Thermal correlation of the spin-½ XYZ model on the prismatic pentagonal lattice with two types of bond at T = 20

The infinite prismatic pentagonal lattice has sites A, B and C in each cell (x,y). With a bare letter meaning cell 0, the bonds of type 1 are the translates of A–B, A–B(−1,0), A–C(0,−1) and B–C; those of type 2 are the translates of C–C(1,0). Each site has Pauli matrices X, Y, Z, and H is the sum of XᵢXⱼ − 2 YᵢYⱼ + 3 ZᵢZⱼ over bonds of type 1 and (1/2) XᵢXⱼ − YᵢYⱼ + (3/2) ZᵢZⱼ over bonds of type 2. Bound ⟨Z₁Z₂⟩, where spin 1 is on A and spin 2 is on B, in any equilibrium state at temperature T = 20 that has all of H's symmetries.

Bounds are rounded outwards (lower ones down, upper ones up), unless marked "about". Gaps come from the printed numbers.

In equilibrium no local operator a can lower the free energy, which gives the energy–entropy balance ⟨a†[H,a]⟩/T ≥ ⟨a†a⟩ ln(⟨a†a⟩/⟨aa†⟩). The right side is convex, and so at least its tangent (1 + t)⟨a†a⟩ − c⟨aa†⟩ whenever c ≥ eᵗ.

Number the nearby sites 3 = B(−1,0), 4 = C(0,−1), 5 = A(1,0), 6 = C. Then [H, X₁] = 4iZ₁Y₂ + 6iY₁Z₂ + 4iZ₁Y₃ + 6iY₁Z₃ + 4iZ₁Y₄ + 6iY₁Z₄ and [H, Z₁] = −2iY₁X₂ − 4iX₁Y₂ − 2iY₁X₃ − 4iX₁Y₃ − 2iY₁X₄ − 4iX₁Y₄, and so on. Symmetry, with complex conjugation, reduces the averages needed below to m₁ = ⟨Z₁Z₂⟩, m₂ = ⟨X₁X₂⟩, m₃ = ⟨Y₁Y₂⟩, m₄ = ⟨Y₁Y₄⟩, m₅ = ⟨Z₁Z₄⟩, m₆ = ⟨Z₂Z₃⟩, m₇ = ⟨Z₂Z₄⟩, m₈ = ⟨X₁X₄⟩, m₉ = ⟨Y₂Y₃⟩, m₁₀ = ⟨Y₂Y₄⟩, m₁₁ = ⟨X₂X₃⟩ and m₁₂ = ⟨X₂X₄⟩. Each inequality is scaled to whole numbers.

For a lower bound:
a = X₁X₂ − Y₁Y₂ has ⟨a†a⟩ = 2 + 2m₁, ⟨aa†⟩ = 2 + 2m₁ and ⟨a†[H,a]⟩ = −24m₁ − 4m₂ + 8m₃ + 8m₄ − 24m₅ − 24m₆ − 24m₇ − 4m₈, and with t = 0, c = 1 gives −6m₁ − m₂ + 2m₃ + 2m₄ − 6m₅ − 6m₆ − 6m₇ − m₈ ≥ 0.
a = X₂ + X₁ + iY₁Z₂ + iZ₁Y₂ has ⟨a†a⟩ = 4 − 4m₁ + 4m₂ + 4m₃, ⟨aa†⟩ = 4 + 4m₁ + 4m₂ − 4m₃ and ⟨a†[H,a]⟩ = 40 − 64m₁ + 32m₂ + 56m₃ + 16m₄ − 24m₅ + 24m₆ + 24m₇ − 8m₈ + 16m₉ + 16m₁₀ − 8m₁₁ − 8m₁₂, and with t = 1, c = 11/4 gives 25 + 79m₁ + 23m₂ − 81m₃ + 4m₄ − 6m₅ + 6m₆ + 6m₇ − 2m₈ + 4m₉ + 4m₁₀ − 2m₁₁ − 2m₁₂ ≥ 0.
a = −iY₂ + X₁Z₂ + iY₁ − Z₁X₂ has ⟨a†a⟩ = 4 − 4m₁ − 4m₂ − 4m₃, ⟨aa†⟩ = 4 + 4m₁ + 4m₂ − 4m₃ and ⟨a†[H,a]⟩ = 32 − 56m₁ − 40m₂ − 16m₃ + 16m₄ − 24m₅ + 24m₆ + 24m₇ − 8m₈ − 16m₉ − 16m₁₀ + 8m₁₁ + 8m₁₂, and with t = 1, c = 11/4 gives 23 + 81m₁ + 85m₂ − 19m₃ + 4m₄ − 6m₅ + 6m₆ + 6m₇ − 2m₈ − 4m₉ − 4m₁₀ + 2m₁₁ + 2m₁₂ ≥ 0.
a = −iY₂ − X₁Z₂ − iY₁ − Z₁X₂ has ⟨a†a⟩ = 4 − 4m₁ + 4m₂ + 4m₃, ⟨aa†⟩ = 4 + 4m₁ − 4m₂ + 4m₃ and ⟨a†[H,a]⟩ = 16 − 40m₁ + 8m₂ + 32m₃ + 16m₄ − 24m₅ + 24m₆ + 24m₇ − 8m₈ + 16m₉ + 16m₁₀ − 8m₁₁ − 8m₁₂, and with t = 1, c = 11/4 gives 19 + 85m₁ − 93m₂ + 23m₃ + 4m₄ − 6m₅ + 6m₆ + 6m₇ − 2m₈ + 4m₉ + 4m₁₀ − 2m₁₁ − 2m₁₂ ≥ 0.
The positive operator (1 + X₁X₄)(1 − Y₁Y₄) gives 1 − m₄ + m₅ + m₈ ≥ 0.
Added with weights 23, 1, 12, 11, 69, these make 579 + 1848m₁ − 3m₂ − 10m₃ + 73m₄ − 213m₅ + 6m₆ + 6m₇ − 2m₈ ≥ 0. As no m exceeds 1 in size, m₁ ≥ −223/462, about −0.483.

For an upper bound:
a = X₁X₂ + Y₁Y₂ has ⟨a†a⟩ = 2 − 2m₁, ⟨aa†⟩ = 2 − 2m₁ and ⟨a†[H,a]⟩ = −24m₁ − 4m₂ + 8m₃ + 8m₄ − 24m₅ + 24m₆ + 24m₇ − 4m₈, and with t = 0, c = 1 gives −6m₁ − m₂ + 2m₃ + 2m₄ − 6m₅ + 6m₆ + 6m₇ − m₈ ≥ 0.
a = X₂ + X₁ − iY₁Z₂ − iZ₁Y₂ has ⟨a†a⟩ = 4 + 4m₁ + 4m₂ − 4m₃, ⟨aa†⟩ = 4 − 4m₁ + 4m₂ + 4m₃ and ⟨a†[H,a]⟩ = −40 − 64m₁ − 48m₂ + 56m₃ + 16m₄ − 24m₅ − 24m₆ − 24m₇ − 8m₈ − 16m₉ − 16m₁₀ − 8m₁₁ − 8m₁₂, and with t = 0, c = 1 gives −5 − 28m₁ − 6m₂ + 27m₃ + 2m₄ − 3m₅ − 3m₆ − 3m₇ − m₈ − 2m₉ − 2m₁₀ − m₁₁ − m₁₂ ≥ 0.
a = −iY₂ + X₁Z₂ − iY₁ has ⟨a†a⟩ = 3 + 2m₁ − 2m₂ + 2m₃, ⟨aa†⟩ = 3 − 2m₁ + 2m₂ + 2m₃ and ⟨a†[H,a]⟩ = −8 − 32m₁ + 8m₄ − 18m₅ − 12m₆ − 12m₇ − 6m₈ + 4m₁₁ + 4m₁₂, and with t = 1/4, c = 9/7 gives −41 − 934m₁ + 710m₂ + 10m₃ + 56m₄ − 126m₅ − 84m₆ − 84m₇ − 42m₈ + 28m₁₁ + 28m₁₂ ≥ 0.
a = X₂ − X₁ + iY₁Z₂ − iZ₁Y₂ has ⟨a†a⟩ = 4 + 4m₁ − 4m₂ + 4m₃, ⟨aa†⟩ = 4 − 4m₁ − 4m₂ − 4m₃ and ⟨a†[H,a]⟩ = −8 − 32m₁ + 8m₃ + 16m₄ − 24m₅ − 24m₆ − 24m₇ − 8m₈ + 16m₉ + 16m₁₀ + 8m₁₁ + 8m₁₂, and with t = 1/2, c = 5/3 gives 2 − 107m₁ − 5m₂ − 92m₃ + 6m₄ − 9m₅ − 9m₆ − 9m₇ − 3m₈ + 6m₉ + 6m₁₀ + 3m₁₁ + 3m₁₂ ≥ 0.
The positive operator (1 + X₁X₄)(1 − Y₁Y₄) gives 1 − m₄ + m₅ + m₈ ≥ 0.
Added with weights 87, 75, 1, 24, 273, these make −95 − 6124m₁ + 53m₂ + m₃ + 251m₄ − 816m₅ − 3m₆ − 3m₇ − 3m₈ − 6m₉ − 6m₁₀ + 25m₁₁ + 25m₁₂ ≥ 0. As no m exceeds 1 in size, m₁ ≤ 1097/6124, about 0.179.

Imposing this for every a on k connected sites, at 12 equally spaced t up to ±0.6875, with stationarity and positive density matrices on k + 1 sites, is a semidefinite program. Gaps are relative to the size of a 14-site cluster's uncertified −0.14.
k | shapes of k sites | unknown averages | m₁ ≥ | m₁ ≤ | gap | time
1 | 2 | 9 | −1.000 | 0.933 | 1381% | 0.2 s
2 | 3 | 24 | −0.298 | −0.029 | 192% | 0.3 s
3 | 5 | 270 | −0.229 | −0.084 | 104% | 9 s

At k = 3, the range is [−1.000, 1.000] without the balance inequalities, [−0.469, −0.080] with only the negative t, [−0.231, −0.076] with only the positive t, and [−0.235, −0.083] with four t up to ±0.5625. Leaving out stationarity changes neither end by as much as 0.001. At other temperatures, with the t spaced to suit, it is [−0.042, −0.033] at T = 80, [−0.092, −0.058] at T = 40, [−0.536, −0.074] at T = 10 and [−0.867, 0.003] at T = 5.